The Hartree–Fock weight in boratabenzene, from energy moments

Boratabenzene, C₅H₆B⁻, is the planar ring BH–CH–CH–CH–CH–CH, numbered 1 to 6 in that order. The ring atoms lie on a circle in the yz plane, with z pointing from its centre to B1 and numbers increasing from +z towards +y, and outside bonds are radial. Its bonds, and their symmetric copies, are B1–C2 = 1.52, C2–C3 = 1.40, C3–C4 = 1.41, B–H = 1.19 and C–H = 1.09 Å. Ĥ is the Coulomb Hamiltonian of 6 π electrons (36 more are frozen) in 6 orbitals: π₁² π₂² π₃² of Hartree–Fock (RHF) in cc-pVDZ, and the 3 virtual π combinations closest to the STO-3G space. Its rounded integrals define a finite-basis problem, not the continuum one. Energies are in mEh, with totals counted from E(RHF) = −217.524 Eh. The Fock levels are π₁ −270 (28% on C4), π₂ −132 (26% each on C3 and C5), π₃ −67 (32% on C4), π₄ 456 (26% each on C2 and C6), π₅ 481 (41% on B1) and π₆ 682 (29% on B1). Percentages are uncertified weights of orbitals on atoms and, below, of vectors in excitations i → a of the RHF determinant (only the largest are listed).

ψ is the lowest of 95 ¹A₁ states (in C₂v), with energy E₀. Bound w = |⟨Φ|ψ⟩|², for the RHF determinant Φ, from its Lanczos coefficients a_k (diagonal) and b_k, which encode its energy moments, and a sharp floor under the second level. Bounds are rounded outwards. Widths are taken from the printed bounds; other table entries, intermediate steps and diagnostics use unrounded values.

As exceptions, (V/D)², the share of the variance and the share of the slack come from the printed numbers.

The second ¹A₁ level (71% π₃ → π₅), rounded down, is β = 278. A verified Cholesky factorization of Ĥ − β plus a rank-one term proves that only ψ lies below it (this step needs the whole matrix, and is not timed below). So w is Φ's whole weight below 278. These are the heaviest excitations in ψ, each with the norm V and mean energy D of its part of ĤΦ, and the first-order weight (V/D)² (all uncertified):
excitation | coupling V | energy D | (V/D)² | weight in ψ
π₂ π₃ → π₄ π₅ | 83 | 779 | 0.011 | 0.014
π₂² → π₄² | 77 | 698 | 0.012 | 0.013
π₃² → π₅² | 63 | 667 | 0.0089 | 0.0086
π₁ π₂ → π₄ π₆ | 74 | 1221 | 0.0037 | 0.0081
π₁ π₃ → π₅ π₆ | 56 | 1159 | 0.0023 | 0.0050

Their V² make up 60% of the variance, b₁² = 206.33². With a₁ = 0, Cantelli's inequality gives w ≥ 278²/(278² + 206.33²) ≈ 0.644. Next, a₂ = 850.96, so the Ritz values are 425.48 ∓ √(425.48² + 206.33²) = −47.39 and 898.35. As E₀ is below the first, averaging (Ĥ − 898.35)² in Φ gives w ≤ (206.33² + 898.35²)/945.74² ≈ 0.950 (Gauss). For the other side, the pivots of the Lanczos matrix minus β start from d₁ = −278, with d₂ = 850.96 − 278 + 206.33²/278 = 726.1. Closing the chain with a* = β + b₂²/d₂ = 278 + 341.53²/726.1 = 438.6 makes β an eigenvalue, with the levels −62.5, 278 and 1074.1 (Gauss–Radau) and the lowest eigenvector (1, −0.3031, 0.2065). No spectrum with these moments has less weight below β (Chebyshev–Markov–Stieltjes), so w ≥ 1/(1 + 0.3031² + 0.2065²) ≈ 0.881.

Repeating this for 7 steps (0.3 ms to find a_k and b_k), the lowest levels also enclose E₀ (Lehmann, Ritz). The last column uses the uncertified w = 0.93036:
k | a_k | b_k | d_k | a* | E₀ ≥ | E₀ ≤ | w ≥ | w ≤ | width/(1 − w)
1 | 0 | 206 | −278 | 125 | −153.2 | 0 | 0.644 | 1 | 5.1
2 | 851 | 342 | 726 | 439 | −62.6 | −47.3 | 0.881 | 0.950 | 0.99
3 | 1286 | 554 | 848 | 640 | −54.9 | −52.1 | 0.919 | 0.937 | 0.26
4 | 1616 | 713 | 977 | 798 | −53.62 | −53.01 | 0.9277 | 0.9325 | 0.069
5 | 1738 | 702 | 939 | 803 | −53.37 | −53.22 | 0.9298 | 0.9312 | 0.020
6 | 1485 | 709 | 682 | 1015 | −53.321 | −53.281 | 0.93027 | 0.93072 | 0.0065
7 | 1402 | 549 | 387 | 1055 | −53.3143 | −53.3055 | 0.93034 | 0.93047 | 0.0019

At k = 3, 63% of the slack is in the lower bound, whose spectrum puts 0.033 at 278. The true second level has 0.0038, and the heaviest excited levels have 0.018 at 541 (27% π₂² → π₄²), 0.0069 at 571 (24% π₂ π₃ → π₄ π₅) and 0.0078 at 822 (26% π₂ π₃ → π₄ π₆), uncertified. Lowering β to 112 or 13 would leave w ≥ 0.885 or 0.722. Knowing E₀ = −53.31 would give Eckart's w ≥ 278/331.31 ≈ 0.839, and Gordon's w ≤ 1/(1 + (53.31/206.33)²) ≈ 0.938, and then [0.921, 0.932] at k = 2, [0.9289, 0.9309] at k = 3 and [0.93009, 0.93052] at k = 4.